The number of promoted electrons in hydrogen peroxide from energy bounds alone

Hydrogen peroxide, HOOH, is a chain H–O–O–H with dihedral angle τ (0° is cis), with its middle bond along z. It has O–H = 0.97 Å, O–O = 1.44 Å, ∠HOO = 100° and τ = 121°. Ĥ is the Coulomb Hamiltonian of 12 electrons (6 more are frozen) in 9 orbitals: 2b² 3b² 3a² 4a² 5a² 4b² of Hartree–Fock (RHF) in cc-pVDZ, and the 3 virtual combinations closest to the STO-3G space. Its rounded integrals define a finite-basis problem, not the continuum one. Energies are in mEh, with totals counted from E(RHF) = −150.784 Eh. The Fock levels are 2b −1204 (82% on O), 3b −706 (85% on O), 3a −699 (80% on O), 4a −603 (99% on O), 5a −513 (96% on O), 4b −469 (98% on O), 5b 361 (98% on O), 6a 529 (62% on H) and 6b 552 (63% on H). Percentages are uncertified weights of orbitals on sets of like atoms and, below, of vectors in excitations i → a of the RHF determinant (only the largest are listed).

ψ is the lowest of 1280 ¹A states (in C₂), and A is the number of promoted electrons, the total occupation of the orbitals that RHF leaves empty. Operators are projected on these states. Enclose ⟨A⟩ in ψ from the concavity of the lowest energy of Ĥ + λA, using a sharp floor under the second level and these trial states, found anew at each λ in fixed orbitals: Ritz vectors in the Hartree–Fock determinant's Krylov spaces. Bounds are rounded outwards. Widths are taken from the printed bounds; other table entries, intermediate steps and diagnostics use unrounded values.

As exceptions, the worked example's bounds on ⟨A⟩, its δ, each λ* and ratios quoted in the text come from the printed numbers. The Ritz bound U is rounded up, and Temple's L down.

The RHF value is 0. A's spectrum lies between A₋ = 0 and A₊ = 6. With ψ as a trial state, the lowest ¹A level of Ĥ + λA obeys E₀(λ) ≤ E₀(0) + λ⟨A⟩. So ⟨A⟩ is enclosed by a Ritz bound U ≥ E₀(0) and Temple's L = E − σ²/(β − E) ≤ E₀(±λ), where E and σ are a trial state's mean energy and spread. β is the second level (at λ = 0, 90% 4b → 5b) rounded down, and is proved by an untimed Cholesky factorization after lifting the lowest state. λ is in mEh.

Krylov 6 (6 functions) has U = −82.791. At λ = 50, L = −77.7639 − 10.598²/(260 + 77.7639) ≈ −78.097, so ⟨A⟩ ≥ (−78.097 + 82.791)/50 ≈ 0.093. At λ = −50, L = −88.5746 − 13.944²/(149 + 88.5746) ≈ −89.394, so ⟨A⟩ ≤ (−82.791 + 89.394)/50 ≈ 0.133.
λ | E | σ | β | L | ⟨A⟩
−200 | −112.901 | 24.2 | −24 | −119.513 | ≤ 0.184
−100 | −95.312 | 16.4 | 93 | −96.742 | ≤ 0.140
−50 | −88.575 | 13.9 | 149 | −89.394 | ≤ 0.133
−20 | −85.004 | 12.8 | 183 | −85.612 | ≤ 0.142
−10 | −83.882 | 12.4 | 194 | −84.436 | ≤ 0.165
0 | −82.792 | 12.1 | 205 | −83.298 | –
10 | −81.731 | 11.7 | 216 | −82.195 | ≥ 0.059
20 | −80.699 | 11.4 | 227 | −81.125 | ≥ 0.083
50 | −77.764 | 10.6 | 260 | −78.097 | ≥ 0.093
100 | −73.346 | 9.43 | 315 | −73.575 | ≥ 0.092
200 | −65.927 | 7.70 | 423 | −66.049 | ≥ 0.083

Summed over excited states, the uncertified curvature −E₀″(0) is χ = 2×0.0694²/534 (82% 3b → 5b) + 2×0.158²/1062 (27% 4a² → 5b²) + 2×0.140²/1696 (8.4% 3b 3a → 6a 6b) + 2×0.124²/1719 (16% 3b² → 6b²) + … ≈ 0.000307. If the uncertainty δ = U − L(0) = 0.507 and χ stayed constant, ±λ would give a width of 2δ/λ + χλ, which is least, 0.035, at λ* = √(1.014/0.000307) ≈ 57. Of the actual 0.040, rounding aside, about 49% comes from the errors of L, 41% from curvature and the rest from the error of U. Upper bounds E cannot replace L: doing so at λ = ±2 would claim [0.10725, 0.10785], and miss the true 0.10825.

For each trial space, trying round λ in a range set by λ*, the excitation gap and A's spread, and with the width in units of 0.108, the distance from RHF's 0 to the uncertified true 0.108:
trial | dimension | ms each | δ | λ* | best λ tried | lower | upper | width
RHF | 1 | <0.1 | 670 | 2100 | 1000, −100 | A₋ | A₊ | 56
Krylov 2 | 2 | 2 | 58 | 610 | 1000, −100 | 0.0 | 1.3 | 12
Krylov 4 | 4 | 3 | 4.3 | 170 | 200, −100 | 0.07 | 0.23 | 1.5
Krylov 6 | 6 | 4 | 0.51 | 57 | ±50 | 0.093 | 0.133 | 0.37
Krylov 8 | 8 | 5 | 0.12 | 28 | ±20 | 0.100 | 0.119 | 0.18
Krylov 12 | 12 | 7 | 0.0025 | 4.0 | ±5 | 0.1070 | 0.1096 | 0.024
Krylov 16 | 16 | 10 | 0.00016 | 1.0 | ±1 | 0.10794 | 0.10858 | 0.0059

From Krylov 6 to Krylov 16, δ shrinks 3200-fold and the width 62-fold. Every other configuration has A ≥ 1, so the RHF determinant has a weight of at least 0.89142 in ψ. The largest changes of occupation from RHF are 3a −0.028, 4a −0.031, 5b +0.061, 6a +0.023 and 6b +0.024 (uncertified).

Varying O–O, with new orbitals but λ kept near its best value above, Krylov 16 gives:
O–O | RHF value | β − U | δ | λ | lower | upper
1.30 Å | 0 | 416 | 1.6×10⁻⁵ | ±0.5 | 0.08038 | 0.08056
1.44 Å | 0 | 288 | 0.00016 | ±1 | 0.10794 | 0.10858
1.70 Å | 0 | 153 | 0.00046 | ±1 | 0.1987 | 0.2006
1.90 Å | 0 | 96 | 0.0036 | ±2 | 0.2963 | 0.3029
2.30 Å | 0 | 42 | 0.076 | ±5 | 0.496 | 0.542

So ⟨A⟩ rises at each step from 1.30 Å to 2.30 Å.